Slowest relaxation of exchange of quanta between equally spaced levels

N particles react by
A + C ⇌ 2B, k = 1 forward, 6 back
A + D ⇌ B + C, k = 2 forward, 3 back
B + D ⇌ 2C, k = 4 forward, 1 back
at rates k·nn′/N, or k·n(n − 1)/N for like reactants. Bound the master equation's least nonzero decay rate Δ, over all compositions, as N → ∞.

All bounds are rounded outwards (lower ones down, upper ones up).

Write dp/dt = −Hp/N. Detailed balance holds at A:B:C:D = 3:1:2:1, so H is similar to a sum of positive terms hᵢⱼ, one for each pair of particles. It conserves n(B) + 2n(C) + 3n(D). Two particles: H = [[1,−12], [−1,12]] on AC,BB; H = [[2,−3], [−2,3]] on AD,BC; H = [[4,−2], [−4,2]] on BD,CC; and H = 0 on any other pair. So a pair term has norm 13.

Upper bounds. The fractions obey a′ = −ac − 2ad + 6b² + 3bc, b′ = 2ac + 2ad − 12b² − 3bc − 4bd + c², c′ = −ac + 2ad + 6b² − 3bc + 8bd − 2c², d′ = −2ad + 3bc − 4bd + c². Near an equilibrium, linear observables are eigenfunctions up to an error of order 1/√N, so each nonzero eigenvalue x of the linearized dynamics is at least Δ. Among the species present, its matrix is minus the Jacobian. For absent species it is instead minus the rate matrix of one such particle in that background, which counts as lost when a reaction leaves two of them. A search for equilibria with low x gave these examples. By composition A:B:C:D,
1:0:0:0 has [[0,0,0,0], [0,0,0,0], [0,0,1,0], [0,0,0,2]], x²(x − 1)(x − 2) = 0, so Δ ≤ 1.
0:0:0:1 has [[2,0,0,0], [0,4,0,0], [0,0,0,0], [0,0,0,0]], x²(x − 2)(x − 4) = 0, so Δ ≤ 2.
1:2:24:72 has [[168,−96,−5,2], [−192,408,−44,6], [−120,−528,103,−18], [144,216,−54,10]]/99, x²(9801x² − 68211x + 89842) = 0, so Δ ≤ 1.765.
3:1:2:1 has [[4,−18,0,6], [−6,34,−7,−2], [0,−14,14,−14], [2,−2,−7,10]]/7, x²(7x² − 62x + 124) = 0, so Δ ≤ (31 − √93)/7 ≤ 3.051.
3:2:8:8 has [[24,−48,−3,6], [−32,104,−16,2], [−8,−64,41,−22], [16,8,−22,14]]/21, x²(7x² − 61x + 110) = 0, so Δ ≤ (61 − √641)/14 ≤ 2.549.

Lower bounds. H² sums products of pair terms that coincide (≥ 0), share one particle (T) or are disjoint (R ≥ 0). If T + tR ≥ κH for n particles and some fixed t, averaging over the n-subsets of N particles gives T + tR(n − 3)/(N − 3) ≥ κH(N − 2)/(n − 2). For large N the left side is at most H², so Δ ≥ κ/(n − 2). For n = 3, κ is the least generalized eigenvalue away from the zero mode. On the classes of connected states on which H acts:
AAC,ABB: H = [[2,−12], [−2,12]], T = [[2,−12], [−2,12]], κ = 1
AAD,ABC,BBB: H = [[4,−3,0], [−4,4,−36], [0,−1,36]], T = [[8,−9,108], [−12,36,−972], [4,−27,864]], κ² − 26κ + 45 = 0, κ = 13 − 2√31
ABD,ACC,BBC: H = [[6,−2,−6], [−4,4,−12], [−2,−2,18]], T = [[22,4,−90], [8,10,−84], [−30,−14,174]], 4κ² − 45κ + 47 = 0, κ = (45 − √1273)/8
ACD,BBD,BCC: H = [[3,−12,−6], [−1,20,−2], [−2,−8,8]], T = [[10,−72,−12], [−6,224,−38], [−4,−152,50]], 6κ² − 91κ + 226 = 0, κ = (91 − √2857)/12
ADD,BCD,CCC: H = [[4,−3,0], [−4,7,−6], [0,−4,6]], T = [[8,−18,18], [−24,46,−42], [16,−28,24]], κ² − 6κ − 4 = 0, κ = 3 − √13
BDD,CCD: H = [[8,−2], [−8,2]], T = [[32,−8], [−32,8]], κ = 4
That proves nothing.
For n = 4, t = 1, κ is the least generalized eigenvalue away from the zero mode. On the classes of connected states on which H acts:
AAAC,AABB: H = [[3,−12], [−3,12]], T + R = [[6,−24], [−6,24]], κ = 2
AAAD,AABC,ABBB: H = [[6,−3,0], [−6,5,−36], [0,−2,36]], T + R = [[24,−18,108], [−36,74,−1008], [12,−56,900]], κ² − 29κ + 94 = 0, κ = (29 − √465)/2
AABD,AACC,ABBC,BBBB: H = [[8,−2,−6,0], [−4,6,−12,0], [−4,−4,19,−72], [0,0,−1,72]], T + R = [[52,8,−108,432], [16,28,−120,864], [−72,−40,306,−5616], [4,4,−78,4320]], 5κ³ − 375κ² + 4576κ − 9660 = 0, κ = 2.678
AACD,ABBD,ABCC,BBBC: H = [[6,−12,−6,0], [−2,22,−2,−9], [−4,−8,10,−36], [0,−2,−2,45]], T + R = [[38,−132,−42,324], [−22,328,−22,−486], [−28,−88,144,−1440], [12,−108,−80,1602]], 33κ³ − 1845κ² + 26184κ − 94340 = 0, κ = 5.574
AADD,ABCD,ACCC,BBBD,BBCC: H = [[8,−3,0,0,0], [−8,10,−6,−36,−12], [0,−4,9,0,−12], [0,−1,0,48,−2], [0,−2,−3,−12,26]], T + R = [[48,−39,18,108,36], [−104,146,−42,−1476,−228], [32,−28,66,288,−216], [8,−41,12,1824,−124], [16,−38,−54,−744,532]], 43κ⁴ − 2972κ³ + 60681κ² − 405060κ + 599700 = 0, κ = 2.047
ABDD,ACCD,BBCD,BCCC: H = [[12,−2,−6,0], [−8,6,−12,−9], [−4,−2,26,−6], [0,−2,−8,15]], T + R = [[116,−12,−174,54], [−48,46,−108,−72], [−116,−18,538,−192], [48,−16,−256,210]], 26κ³ − 991κ² + 10607κ − 34570 = 0, κ = 6.935
ACDD,BBDD,BCCD,CCCC: H = [[5,−12,−6,0], [−1,28,−2,0], [−4,−16,12,−12], [0,0,−4,12]], T + R = [[28,−144,−48,72], [−12,576,−62,24], [−32,−496,182,−216], [16,64,−72,120]], 8κ³ − 291κ² + 2754κ − 4744 = 0, κ = 2.205
ADDD,BCDD,CCCD: H = [[6,−3,0], [−6,11,−6], [0,−8,6]], T + R = [[24,−36,18], [−72,124,−66], [48,−88,48]], κ² − 12κ + 8 = 0, κ = 6 − 2√7
BDDD,CCDD: H = [[12,−2], [−12,2]], T + R = [[96,−16], [−96,16]], κ = 8
So Δ ≥ 0.354.

Lower bounds on Δ as n grows. Knabe's version uses only the n-particle gap ε and the pair term's norm, and the other columns are κ/(n − 2):
n | largest matrix | gap ε of H ≥ | Knabe (ε − 13)/(n − 2) | t = 0 | t = 1 | t = 100 | seconds
3 | 3 | 4.725 | none | fails (≈ −0.61) | fails (≈ −0.61) | fails (≈ −0.61) | 0.02
4 | 5 | 6 | none | 0.354 | 0.354 | 0.354 | 0.06
5 | 6 | 7.553 | none | 0.763 | 0.763 | 0.763 | 0.07
7 | 10 | 11 | none | 1 | 1 | 1 | 0.2
10 | 18 | 15.78 | 0.3475 | 1 | 1 | 1 | 0.2
15 | 36 | 24.26 | 0.866 | 1 | 1 | 1 | 0.6
25 | 91 | 36 | 1 | 1 | 1 | 1 | 7

So Δ = 1 exactly. A worst state (uncertified) at n = 25, t = 100 has mean composition 94:3:3:≈0%, against 100:0:0:0% for the best equilibrium above.